Seven quantum particles joined as a network of 9 bonds: bounds from springs

Seven distinguishable particles of mass 1, except that numbers 6 and 7 have mass 4, move in the one-dimensional continuum at zero total momentum. They are bonded along 12, 13, 23, 24, 25, 34, 35, 36, 37, and H = Σpᵢ²/2mᵢ + Σ_bonds v(r), with ħ = 1. Bound the ground-state energy E for v = ln r and v = r.

Bounds are rounded outwards (lower ones down, upper ones up), and the constants in their formulas in the safe direction. Percentages come from the printed numbers.

If the kinetic energy is at least Σap², with each p conjugate to its bond, then E is at least the sum of the lowest levels e(a) of ap² + v. The naive split divides each particle's 1/2m equally among its bonds. Any springs kr²/2 on the bonds give a split that wastes nothing: if their ground state has ⟨r²⟩ = (1/2)D on a bond, then a = kD²/2 and p = Σₗ⟨rₗ·r⟩pₗ/⟨r²⟩ (optimized Hall–Post). In the tables D, a and e are rounded down in turn, and sums count each bond of a row. For k = 1 the normal modes' z = ω² solve (4z − 1)(z − 2)²(z − 5)(4z² − 29z + 13) = 0, and are 0.250, 0.480, 2, 2, 5, 6.77, so Σω = ΣD ≈ 8.859.
bonds | naive a | D | a
12, 24, 25 | 1/4 + 1/8 = 3/8 | 1.06768 | 0.56997
13, 34, 35 | 1/4 + 1/12 = 1/3 | 1.02485 | 0.52515
23 | 1/8 + 1/12 = 5/24 | 0.85158 | 0.36259
36, 37 | 1/12 + 1/8 = 5/24 | 0.86503 | 0.37413

For v = ln r, scaling gives e(a) ≥ −0.529838 + (ln a)/2. The best springs obey k ∝ 1/D, solved by iteration (0.06 s) and rounded.
bond | naive e | e at k = 1 | tuned k | D | a | e
12 (×3) | −1.0203 | −0.8110 | 0.7 | 1.2487 | 0.5457 | −0.8327
13 (×3) | −1.0792 | −0.8519 | 0.75 | 1.1755 | 0.5181 | −0.8587
23 | −1.3142 | −1.0371 | 0.93 | 0.9425 | 0.4130 | −0.9720
36 (×2) | −1.3142 | −1.0215 | 1 | 0.8778 | 0.3852 | −1.0069
Summing over bonds gives E ≥ −10.2411 (naive), −8.0688 (k = 1) and −8.0600 (tuned k). Parabolas α + 5.19 kr²/2 that touch v lie above it, so envelope theory gives Σα + (1/2)Σω ≤ −10.9074 + 3.9498 × √5.19, and E ≤ −1.9091. A Gaussian with variances sD has ⟨H⟩ ≤ 0.98744/s + 4.5 ln s − 5.3007, so E ≤ −7.6259 at s = 0.219. Write it as exp(−ρ²/4s). Any function of this hyperradius ρ sees at most −0.65830∇² + 9 ln ρ − 12.572 in 6 dimensions, the operator that reproduces those terms, so E ≤ −7.7415.
Thus −8.0600 ≤ E ≤ −7.7415. Relative to ⟨T⟩ = 4.5, the three splits fall short by 56%, 7.3% and 7.1%, and the envelope misses by 130%. Tuning the springs closes 3% of the gap left at k = 1.

For v = r, scaling gives e(a) ≥ 1.01879 a^(1/3). The best springs obey k ∝ 1/√D, solved by iteration (0.06 s) and rounded.
bond | naive e | e at k = 1 | tuned k | D | a | e
12 (×3) | 0.7346 | 0.84469 | 0.88 | 1.12918 | 0.56102 | 0.84025
13 (×3) | 0.7063 | 0.82195 | 0.9 | 1.07674 | 0.52171 | 0.82015
23 | 0.6039 | 0.72647 | 0.99 | 0.88134 | 0.38449 | 0.74082
36 (×2) | 0.6039 | 0.73410 | 1 | 0.86953 | 0.37804 | 0.73665
Summing over bonds gives E ≥ 6.1344 (naive), 7.19459 (k = 1) and 7.19532 (tuned k). Parabolas α + 1.74 kr²/2 that touch v lie above it, so envelope theory gives Σα + (1/2)Σω ≤ 2.8025 + 4.2500 × √1.74, and E ≤ 8.4087. A Gaussian with variances sD has ⟨H⟩ ≤ 1.0625/s + 7.2645 √s, so E ≤ 7.2335 at s = 0.441. Functions of its hyperradius see at most −0.70834∇² + 3.0914 ρ in 6 dimensions, so E ≤ 7.2216.
Thus 7.19532 ≤ E ≤ 7.2216. Relative to the best upper bound, the three splits fall short by 15%, 0.37% and 0.36%, and the envelope misses by 16%. Tuning the springs closes 3% of the gap left at k = 1.